Is there a gap in a qutrit chain with the moves 02 ↔ 10 ↔ 22 and 12 ↔ 20?

Each site of an infinite chain has the states |0⟩, |1⟩, |2⟩, and H = Σhᵢ, where hᵢ acts on 2 consecutive sites as P₁ + P₂ + (1/2)P₃, with orthogonal projectors on
P₁: |02⟩ − |10⟩ − |22⟩
P₂: 3|12⟩ − 2|20⟩
P₃: the span of |01⟩, |11⟩, |21⟩
Bound Δ, the infimum of the positive spectrum over all finite defects and domain walls between zero-energy states.

All bounds are rounded outwards (lower ones down, upper ones up). The percentage width comes from the printed bounds, as does the percentage after “at least”, which is rounded down.

Up to period 3, the repeating pattern on which no term acts is 0.

Upper bounds. H maps a finite defect in such patterns only to other shapes and positions of it, and any positive level among these is at least Δ. A search of hundreds of defects for low levels gave this example:
- …000 1 000… reaches more than 1000 shapes. Keeping 3, 10, 40, 200, 1000 of them, always adding the narrowest neighbour (widths up to 2, 3, 4, 6, 7), and minimizing ⟨H²⟩/⟨H⟩, which ignores zero modes, gives Δ ≤ 0.660, 0.255, 0.211, 0.1779, 0.1753.

On 3 sites, h₁+h₂ splits the strings on which it acts into connected classes:
001: 1/2
the 9 strings connected to 002: characteristic polynomial x(6x² − 9x + 2)(1404x⁶ − 7020x⁵ + 12987x⁴ − 10998x³ + 4325x² − 698x + 38), eigenvalues 0, 0.121, 0.166, (9 − √33)/12, 0.684, …
011 (and 2 more with this spectrum): 1
012 020 100 212 220: [[93,−36,0,0,0], [−36,50,−26,0,−26], [0,−26,26,0,26], [0,0,0,93,−36], [0,−26,26,−36,50]]/78, characteristic polynomial (26x² − 39x + 4)(78x³ − 195x² + 113x − 4), eigenvalues 0.0378, (39 − √1105)/52, 0.831, (39 + √1105)/52, …
021 101 221: [[5,−2,−2], [−2,5,2], [−2,2,5]]/6, eigenvalues 1/2 (×2), 3/2
112 120 200: [[31,−12,0], [−12,26,−12], [0,−12,8]]/26, characteristic polynomial 338x³ − 845x² + 487x − 16, eigenvalues 0.0349, 0.827, 1.64
121 201: [[31,−12], [−12,21]]/26, eigenvalues 1/2, 3/2

Lower bounds. Let εₘ be the least nonzero level of m consecutive terms with open ends. Terms more than 1 apart commute, so their products are ≥ 0, and ‖h‖ ≤ 1. Squaring the block and adding its translates, as Knabe did, then gives Δ ≥ (mεₘ − 1)/(m − 1), which no length below makes positive. More flexibly, a semidefinite program makes Σᵢⱼhᵢhⱼ/(m − |i − j|) − γΣhᵢ/m + Y⊗1 − 1⊗Y ≥ 0 on the block, where Y acts on the excited states of m − 1 terms, within each class of strings that they connect. Over all translates Y cancels and only distant products are missing, so H² ≥ γH and Δ ≥ γ.
m | largest matrix | εₘ ≥ | in the class of | unknowns in Y | γ | seconds
2 | 9 | 0.0349 | 112 | 5 | fails (≈ −0.34) | 0.02
3 | 27 | 0.0207 | 0002 | 70 | 0.0542 | 0.1
4 | 81 | 0.0359 | 00002 | 616 | 0.157 | 0.6
5 | 243 | 0.0405 | 000002 | 5264 | 0.1708 | 31

What mattered at m = 4. Each version of that inequality is limited by a worst block state (uncertified), whose products at distance 0, 1, … add up to about the best γ, in units of its energy. With Y = 0 it has 9, 34, 41, 16% of its energy on successive terms, whereas Y forces equal shares.
version | % of its energy in the leading parts of h | products by distance | γ
Y = 0 | P₁: 51, P₃: 37, P₂: 12 | 0.815, −1.070, 0.059, 0.006 | none
no products beyond distance 1 | P₃: 43, P₂: 35, P₁: 22 | 0.787, −0.817 | none
full | P₃: 50, P₂: 41, P₁: 9 | 0.749, −0.726, 0.113, 0.021 | 0.157

So 0.1708 ≤ Δ ≤ 0.1753, a width of 2.6% of the upper bound. The level ε₅ ≤ 0.0406, with 3, 13, 34, 36, 14% of its energy on successive terms, lies at least 76% below Δ: the ends put it inside the bulk gap.